The Neumann gap of an undecomino

· · A · · ·
B C D E F G
· H · · · ·
I J · · · ·
· K · · · ·

With ∂ψ/∂n = 0 on the boundary of these 11 unit squares, the continuum −∇² has λ₁ = 0. Bound λ₂. How good are the upper bounds from its area and moments?

Bounds are rounded outwards (lower ones down, upper ones up). Widths and ratios come from the printed bounds.

Let m be the mean of ψ on a square. Over adjacent pairs, Σ(m − m′)² ≤ ∫|∇ψ|², and the variance within the squares is at most ∫|∇ψ|²/π². Adding the variances between and within them gives 1/λ₂ ≤ 1/a + 1/π², where a is the gap of the squares' graph Laplacian.

The graph is a tree. Join every pair of squares by its path. By Cauchy–Schwarz, 11/a is at most the largest total length of the paths through one link.

link | smaller side | sizes | each side's summed distances to it | total length
CD | ADEFG | 5, 6 | 7, 10 | 5×6 + 6×7 + 5×10 = 122
CH | HIJK | 4, 7 | 5, 13 | 4×7 + 7×5 + 4×13 = 115
HJ | IJK | 3, 8 | 2, 20 | 3×8 + 8×2 + 3×20 = 100
DE | EFG | 3, 8 | 3, 17 | 3×8 + 8×3 + 3×17 = 99
EF | FG | 2, 9 | 1, 25 | 2×9 + 9×1 + 2×25 = 77
FG | G | 1, 10 | 0, 34 | 10 + 34 = 44
IJ | I | 1, 10 | 0, 29 | 10 + 29 = 39
JK | K | 1, 10 | 0, 29 | 10 + 29 = 39
AD | A | 1, 10 | 0, 22 | 10 + 22 = 32
BC | B | 1, 10 | 0, 21 | 10 + 21 = 31

So a ≥ 11/122 and λ₂ ≥ 0.0893. The Laplacian has the diagonal (1, 1, 3, 3, 2, 2, 1, 2, 1, 3, 1). With 0.125 taken off it, the pivots are 0.875, 0.875, 1.73, 1.15, 1.01, 0.884, −0.256, 1.71, 0.875, 1.15, 0.0033. Only G's is negative, so a > 0.125 and λ₂ ≥ 0.123. From above, try a bilinear ψ with these corner values:

  ·   ·   5   4   ·   ·   ·
 −4  −3   2   6  13  17  19
 −4  −4  −2   7  13  17  19
−13 −11 −10   ·   ·   ·   ·
−13 −14 −14   ·   ·   ·   ·
  · −15 −15   ·   ·   ·   ·

Summed from A to K, ∫|∇ψ|² = (40 + 4 + 120 + 292 + 256 + 96 + 24 + 352 + 24 + 76 + 6)/6 = 215, ∫ψ² = (664 + 508 + 168 + 520 + 3550 + 8148 + 11676 + 1816 + 5862 + 5440 + 7572)/36 = 3827/3 and ∫ψ = −3/2. Without its mean, ψ gives λ₂ ≤ 0.169. On triangles of diameter h, Crouzeix–Raviart elements with Liu's correction, and conforming linear ones, give these lower and upper bounds:

h | edges | lower | upper | width/upper | time
1 | 78 | 0.135 | 0.171 | 21% | 7 ms
1/2 | 288 | 0.145 | 0.160 | 9.4% | 10 ms
1/4 | 1104 | 0.1495 | 0.1552 | 3.7% | 30 ms
1/8 | 4320 | 0.1512 | 0.1535 | 1.5% | 0.2 s (also bounding λ₃ to λ₆)

From the picture's lower left corner, the centroid is (51/22, 63/22), the variances of x and y are 3505/1452 and 2041/1452, and their covariance is 96/121. So 2x + y, less its mean, gives λ₂ ≤ 0.352, which is 2.3 times the table's 0.1535. The disc of equal area (Szegő–Weinberger) gives 1.8412²π/11 ≤ 0.969, or 6.3 times.